Covering a molecule with small reduced density matrices: 6 electrons in 6 orbitals of [Cl···CH₃···SH]⁻ with C 2.47 Å from Cl and 2.04 Å from S

The reacting complex [Cl···CH₃···SH]⁻, with C 2.47 Å from Cl and 2.04 Å from S, in a straight line. Bond lengths in Å: C–H2, C–H4 1.08. We keep 6 electrons in 6 localized RHF/def2-SVP orbitals, and freeze the other 38. Filled in the mean field: 1 = p(Cl), 2 = σ(C–H2), 3 = σ(C–H4). Empty: 4 = σ*(C–S), 5 = σ*(C–H2), 6 = σ*(C–H4).

H = Σ h_pq E_pq + ½ Σ (pq|rs)(E_pq E_rs − δ_qr E_ps), where E_pq = a_p†a_q + b_p†b_q, and a and b annihilate up and down electrons. Our bounds are for this finite model, defined by these rounded integrals, with h_pq = h_qp, (pq|rs) = (qp|rs) = (rs|pq) and all others zero. Repulsion integrals under 6 were replaced by their mean field. All energies are in millihartree.
h11 = −1570, h22 = −2503, h33 = −2499, h44 = −1647, h55 = −1595, h66 = −1589, h12 = 38, h13 = 38, h14 = −95, h23 = −136, h24 = 54, h25 = −198, h26 = −47, h34 = 52, h35 = −47, h36 = −200, h45 = 51, h46 = 52, h56 = −37
(11|11) = 499, (11|22) = 230, (11|33) = 230, (11|44) = 223, (11|55) = 223, (11|66) = 223, (22|22) = 714, (22|33) = 404, (22|44) = 430, (22|55) = 643, (22|66) = 408, (33|33) = 715, (33|44) = 431, (33|55) = 410, (33|66) = 642, (44|44) = 495, (44|55) = 422, (44|66) = 422, (55|55) = 635, (55|66) = 411, (66|66) = 633
(14|14) = 24, (23|23) = 15, (24|24) = 28, (25|25) = 153, (26|26) = 20, (34|34) = 28, (35|35) = 20, (36|36) = 153, (45|45) = 24, (46|46) = 24, (56|56) = 20
(11|14) = −59, (11|24) = −18, (11|25) = 11, (11|34) = −17, (11|36) = 11, (11|45) = −13, (11|46) = −13, (22|14) = 42, (22|23) = 16, (22|34) = −9, (22|35) = 28, (22|36) = 96, (22|46) = −16, (33|14) = 42, (33|23) = 17, (33|24) = −9, (33|25) = 96, (33|26) = 28, (33|45) = −17, (44|14) = 49, (44|23) = 9, (44|24) = 9, (44|25) = 98, (44|34) = 10, (44|36) = 98, (44|56) = −12, (55|14) = 41, (55|15) = −6, (55|23) = 10, (55|25) = −12, (55|35) = 21, (55|36) = 98, (55|46) = −12, (66|14) = 40, (66|16) = −6, (66|23) = 11, (66|24) = −6, (66|25) = 97, (66|26) = 21, (66|36) = −12, (66|45) = −13
(12|24) = 7, (13|34) = 7, (14|25) = 14, (14|36) = 14, (23|25) = 9, (23|26) = 14, (23|35) = 14, (23|36) = 9, (23|56) = 13, (24|34) = 12, (24|45) = 23, (24|46) = 10, (25|36) = 38, (25|56) = −7, (26|35) = 13, (26|56) = 17, (34|45) = 10, (34|46) = 23, (35|56) = 17, (36|56) = −7, (45|46) = 8

We want to raise a lower bound on the energy E of the lowest singlet by treating small clusters of orbitals exactly. Which clusters should they be, and how much does it matter that they agree where they overlap? The variational 2-RDM (two-electron reduced density matrix) lower bound, or bootstrap, is a semidefinite program. Its unknowns are the one- and two-body moments (expectation values), and it minimizes ⟨H⟩ under conditions that the true state meets. The moments that it finds, the minimizer, need not be those of any state. They can be taken real, and averaged over spin rotations. We start with the sum rules ⟨N⟩ = 6, ⟨E_pq N⟩ = 6⟨E_pq⟩ and ⟨S²⟩ = 0, and with ⟨O†O⟩ ≥ 0 for every O that removes two electrons (the P condition), adds two (Q) or moves one (G). At each step we try several further conditions, and keep the cheapest that gains at least nine tenths as much as the best.

For orbital 1, say, α1 = a1†a1, β1 = b1†b1, α1′ = 1 − α1, n1 = E11, m1 = 2 − n1, S1 is its spin, and z1, s1 and d1 project on zero, single and double occupation. A configuration lists the number of electrons in each orbital. The upper bound comes from a truncated configuration-interaction (CI) trial state, here CISD (up to two electrons moved from 222000), at −7821.323. Its main configurations, with their weights rounded down, are 222000 98.2%, 220002 0.74%, 202020 0.73%, 211011 0.09%, 022200 0.03%, 121101 0.02%. We build several such states with the help of full CI, which is affordable here, and pick one with a small error. Full CI also guides the search, by showing how much is left to gain. Numbers are computed in floating point unless they are called proved. Proved bounds are rounded outwards. Unproved energies and gains can be off by 1 in their last digit, as we round them so that they add up. Working uses the printed numbers, an expectation value given without working uses the unrounded moments, and a 0 may be a small number rounded.

Step 1. P, Q and G give −7823.570, which leaves a gap of 2.247. We show a few of the moments, rounded, in units of 10⁻⁵. We mostly pick ones that differ a lot from the trial state's, or that a test below depends on.
moment | meaning | trial state | minimizer
d4 | σ*(C–S) doubly occupied | 93 | 181
z2 | σ(C–H2) empty | 765 | 864
m2m3 | holes in σ(C–H2) times holes in σ(C–H4) | 113 | 640
m2n6 | holes in σ(C–H2) times electrons in σ*(C–H4) | 126 | 556
S2·S6 | spin correlation of σ(C–H2) and σ*(C–H4) | 23 | 59
E52² | a pair from σ(C–H2) to σ*(C–H2) | −17002 | −17967
E63² | a pair from σ(C–H4) to σ*(C–H4) | −17062 | −17998
Against the trial state, the minimizer changes the terms of H that move no electrons by +3.30. Among the others, it saves most on moving a pair from σ(C–H2) to σ*(C–H2) (−1.48), then a pair from σ(C–H4) to σ*(C–H4) (−1.43).
With K = n4 + n5 + n6 electrons excited, ⟨K(K − 1)⟩/⟨K⟩ would be 1 for double excitations alone. It is 0.99 in the trial state and 1.47 in the minimizer, whose excitations come in larger bunches.

Erdahl's T1 condition is ⟨O†O + OO†⟩ ≥ 0 for any sum O of products of three annihilators. The three-body terms cancel. T2 is like T1, but for products of a creator followed by two annihilators. The negative eigenvalues of the whole T1 matrix, over spin orbitals, add up to −3136 in those units, with most weight on products of the orbitals 256 (9%), 356 (8%), 236 (8%) and 235 (8%). Those of T2 add up to −16566, led by 3†25 (3%), 2†36 (3%), 2†25 (3%) and 3†36 (3%).

To find the numbered tests, we scan thousands of simple inequalities at the minimizer, and pick a few that it breaks, favouring short ones with a large estimated gain.

(1) X = α1′ + β4 − α4 takes integer values, so X(X − 1) ≥ 0.
⟨½X(X − 1)⟩ = ⟨α4 − α1′α4 + α1′β4 − α4β4⟩ = 206 − 163 + 123 − 181 = −15, which is impossible. The trial state gives 0.4.

(2) The spin of σ*(C–H4) can couple to σ(C–H2) only while that holds one electron, and S2·S6 is −¾ in a singlet and ¼ in a triplet. So S2·S6 ≤ ¼ s2.
⟨¼ s2 − S2·S6⟩ = ¼(93) − 59 ≈ −36, which is impossible. The trial state gives 13.3.

We can ask that a few orbitals have a positive reduced density matrix, with only the electron numbers and spins that the other orbitals can complete. Its higher moments are new unknowns, shared with any other condition on those orbitals.
A condition's cost is its number of Lagrange multipliers: one for an equation or inequality, and r(r + 1)/2 for each spin block with r rows, which makes 2034 for P, Q and G. Its least eigenvalue is that of its matrix at the current minimizer, in the moments' units, with a row for each distinct product of operators. Its gain is the rise in the bound when we add it and solve again. A density matrix has a row for each allowed state. Higher moments are chosen to make the least eigenvalue as large as possible, even where kept conditions share them.
We rank the small sets of orbitals by an estimate of their gain, and try the leading ones and a few others. Once we have kept two sets of four orbitals, we rank only sets of three, and try a set of four only if a test points to it or it was a runner-up in the last step.
condition | cost | least eigenvalue | gain
density matrix of {1,4} | 15 | −5.2 | 0.064
density matrix of {2,6} | 15 | −18 | 0.021
density matrix of {1,4,5} | 105 | −4.2 | 0.140
density matrix of {2,3,5} | 105 | −6.8 | 0.372
density matrix of {2,3,6} | 105 | −7.3 | 0.375
density matrix of {3,4,6} | 105 | −2.9 | 0.124
density matrix of {2,3,4,6} | 860 | −3.7 | 0.763
density matrix of {2,3,5,6} | 860 | −5.2 | 1.521
We keep the density matrix of {2,3,5,6}, and the gap falls to 0.726.

T2′ extends T2 by letting each of its two squares add its own single annihilators, on any of the same orbitals, to O. Braces limit O to some orbitals. Doublet or quartet limits O to that spin. An independent density matrix keeps its higher moments to itself, which matters only if it has two or more orbitals in common with another. Three-positivity is ⟨O†O⟩ ≥ 0 for every O with terms of degree one and three, with the three-body moments as new unknowns.
How much of that density matrix was needed? Each of these follows from it, and is tried in its place.
condition | cost | least eigenvalue | gain | part of its gain
T1 on {2,3,5,6} | 220 | −106 | 0.785 | 52%
quartet T2 on {2,3,5,6} | 300 | −121 | 1.160 | 76%
density matrices of {2,3,5}, {2,3,6}, {2,5,6} and {3,5,6} | 420 | −8.8 | 0.778 | 51%
independent density matrices of {2,3,5}, {2,3,6}, {2,5,6} and {3,5,6} | 420 | – | 0.719 | 47%
T2′ on {2,3,5,6} | 2928 | −234 | 1.281 | 84%
T1 on {2,3,5,6} plus T2′ on {2,3,5,6} | 3148 | – | 1.281 | 84%
three-positivity on {2,3,5,6} | 5732 | −197 | 1.479 | 97%

Step 2.
moment | meaning | trial state | minimizer
d4 | σ*(C–S) doubly occupied | 93 | 128
m1m2 | holes in p(Cl) times holes in σ(C–H2) | 31 | 201
m1m3 | holes in p(Cl) times holes in σ(C–H4) | 31 | 204
S1·S4 | spin correlation of p(Cl) and σ*(C–S) | −61 | −65
E52² | a pair from σ(C–H2) to σ*(C–H2) | −17002 | −17434
⟨K(K − 1)⟩/⟨K⟩ is 1.19, against 0.99 in the trial state.

(3) This tests the amplitude for moving an electron from p(Cl) to σ(C–H2) with the T2 operators u = b4†a1a4 and v = b4†a2a4, writing (u,v) for ⟨u†v + vu†⟩.
(u,u) = ⟨α1α4β4′ + α1′α4′β4⟩ = ⟨α4 − α1′α4 + α1′β4 − α4β4⟩ = 164 − 125 + 81 − 128 = −8, which is already impossible
(v,v) = ⟨α2α4β4′ + α2′α4′β4⟩ = ⟨α4 − α2′α4 + α2′β4 − α4β4⟩ = 164 − 69 + 71 − 128 = 38
(u,v) = ⟨a2†a1α4 − a2†a1β4⟩ = −19 − (−13) = −6
For O = 7u + v, (O,O) = 49(−8) + 38 + 14(−6) = −438, which is impossible. The trial state gives 29.9.

(4) W = 3 S1·S4 − S3·S4 vanishes unless σ*(C–S) has an unpaired electron. If only orbital 1 has one too, W ≥ −9/4, and if only 3 has, W ≥ −¼. If both have, W is ½ in the quartet and −½ ± ½√13 in the doublets. So, rounding down, W ≥ −(19/8) s4.
⟨(19/8) s4 + 3 S1·S4 − S3·S4⟩ = (19/8)(70) + 3(−65) − 2 ≈ −31, which is impossible. The trial state gives 11.6.

condition | cost | least eigenvalue | gain if independent | gain
density matrix of {1,2,4} | 105 | −1.2 | – | 0.050
density matrix of {1,3,4} | 105 | −1.2 | – | 0.048
density matrix of {1,3,6} | 105 | −2.5 | 0.009 | 0.009
density matrix of {1,4,5} | 105 | −0.97 | – | 0.031
density matrix of {1,4,6} | 105 | −1.0 | – | 0.029
density matrix of {1,2,3,4} | 860 | −2.1 | 0.192 | 0.195
density matrix of {1,3,4,6} | 860 | −1.7 | 0.137 | 0.140
We keep the density matrix of {1,2,3,4}, and the gap falls to 0.531.

Step 3.
moment | meaning | trial state | minimizer
m2 | holes in σ(C–H2) | 1676 | 1754
n4 | electrons in σ*(C–S) | 268 | 320
n4n5 | electrons in σ*(C–S) times electrons in σ*(C–H2) | 30 | 89
E52² | a pair from σ(C–H2) to σ*(C–H2) | −17002 | −17386
E63² | a pair from σ(C–H4) to σ*(C–H4) | −17062 | −17436

The negative eigenvalues of T1 add up to −329, led by 145 (10%), 346 (8%), 236 (8%) and 146 (8%). Those of T2 add up to −1627, led by 3†16 (4%), 5†25 (4%), 4†25 (4%) and 2†15 (4%).

condition | cost | least eigenvalue | gain if independent | gain
density matrix of {1,2,5} | 105 | 0.09 | 0.000 | 0.000
density matrix of {1,2,6} | 105 | 0.16 | 0.000 | 0.000
density matrix of {1,4,5} | 105 | −0.08 | 0.000 | 0.000
density matrix of {2,4,6} | 105 | 0.34 | 0.000 | 0.001
density matrix of {1,3,4,6} | 860 | −0.64 | 0.020 | 0.027
The last addition has cut the gain of the density matrix of {1,4,5} from 0.031 to 0.000. We keep the density matrix of {1,3,4,6}, and the gap falls to 0.504.

In one more step we solve with 5 conditions, but the one that we would keep narrows the gap by under 1%. We stop without it.

These three additions cost 2580. Leaving out each addition in turn would lose 1.157, 0.082 and 0.027. For comparison, P, Q and G would leave 1.089 with the density matrices of all triples at a cost of 2100, or 0.618 with all of T1 at a cost of 2695, or 0.375 with all of T2′ at a cost of 30201.

For the conditions that we kept, the Lagrange multipliers write H as a constant plus terms with nonnegative expectation values (a sum-of-squares certificate, too long to print). Rounding them and the trial state, checking in exact arithmetic and rounding the result outwards proves −7821.828 ≤ E ≤ −7821.322.
Evaluating the certificate in the trial state shows where the remaining gap is, rounded so as to add up: 0.045 in P, 0.055 in Q, 0.321 in G, 0.040 in the density matrix of {2,3,5,6}, 0.020 in the density matrix of {1,2,3,4} and 0.023 in the density matrix of {1,3,4,6}. Full CI gives −7821.685, so 0.362 of the gap is the trial state's own error.